Relaxation rate of a birth–death process with stimulated and spontaneous emission

A count n = 0, 1, 2, … rises by one at rate b(n) = n²/(n² + 36) + 6(n + 1) (cooperative self-activation + stimulated and spontaneous emission) and falls by one at rate d(n) = n(n + 5) + 4 min(n, 5) (recombination with an excess partner + service). Bound the generator's gap Δ, with no cut-off on n.

Bounds are rounded outwards (lower ones down, upper ones up), and the constant B in Hardy's inequality is rounded up. Percentages come from the printed bounds.

For any observable f, the differences f(n+1) − f(n) decay under a tridiagonal matrix whose row n is −d(n), a(n) = b(n) + d(n+1), −b(n+1). Constants drop out, so its lowest level is Δ. A positive trial vector with successive ratios v(n) gives Chen's Barta-type bound Δ ≥ inf κ(n), κ = a(n) − d(n)/v(n−1) − b(n+1)v(n).
With v = 1, κ = (2n⁵ + 4n⁴ + 146n³ + 144n² + 2592n − 36)/[(n² + 36)(n² + 2n + 37)] for n ≥ 5, and runs 147/37, 5.93, 7.9, 643/65, 11.9, 9.91, …. Its least value is at n = 0, so Δ ≥ 147/37.

From π(n+1)/π(n) = b(n)/d(n+1), the equilibrium π runs 0.449, 0.270, 0.147, 0.074, 0.034, 0.015, 0.0063, 0.0026, …, with median 1. Hardy's inequality gives Δ ≥ 1/(4B), where B is the largest product of a tail's probability and the resistance Σ1/(πb) between it and the median. From the unrounded π, the largest on each side are 1/b(0) = 1/6 for n = 0 and 0.134 × 0.683 for n ≥ 3. So Δ ≥ 1/(4 × 0.167) ≥ 1.49.

To force κ ≥ x, take p(n) = b(n+1)v(n) from the pivots p(n) = a(n) − x − b(n)d(n)/p(n−1):
n | b | d | a | p at x = 6.6, rounded down | at 6.7, up
0 | 6 | 0 | 16 | 9.4 | 9.3
1 | 445/37 | 10 | 1259/37 | 14.6 | 14.4
2 | 18.1 | 22 | 54.1 | 20.2 | 19.8
3 | 24.2 | 36 | 76.2 | 26.4 | 25.5
4 | 394/13 | 52 | 1304/13 | 34 | 31.9
5 | 2221/61 | 70 | 7467/61 | 40.8 | 35.9
6 | 42.5 | 86 | 146.5 | 50.3 | 38
7 | 4129/85 | 104 | 14669/85 | – | 33
8 | 54.64 | 124 | 200.64 | – | −11.3
As p(6) ≥ b(7), continue with v = 1. Then κ(7 + j) − 6.6 ≥ (10j⁵ + 337j⁴ + 5200j³ + 42733j² + 186760j + 311800)/[5(j² + 16j + 100)(j² + 14j + 85)] ≥ 0, so Δ ≥ 6.6. The pivot −11.3 shows that a finite block has a level at or below 6.7, so Δ ≤ 6.7.

The same two tests, with x optimized:
pivots kept | tail v | Δ ≥ | Δ ≤ | width over the best upper bound | seconds
2 | 1 | 4.99 | 10.9 | 89% | 0.2
4 | 1 | 6.26 | 7.71 | 22% | 0.2
6 | 1 | 6.593 | 6.92 | 4.9% | 0.2
9 | 1 | 6.6586 | 6.684 | 0.38% | 0.2
11 | 1 | 6.66285 | 6.6661 | 0.049% | 0.2
13 | 1 | 6.66334 | 6.66368 | 0.0051% | 0.2
15 | 1 | 6.66338 | 6.66342 | <0.001% | 0.2

So 6.66338 ≤ Δ ≤ 6.66342, a width of under 0.001% of the upper bound. Hardy reaches 22% of that bound, and v = 1 reaches 60%. The test function n has ⟨b⟩/Var n ≈ 12.5/1.78, about 1.05 times that bound (uncertified).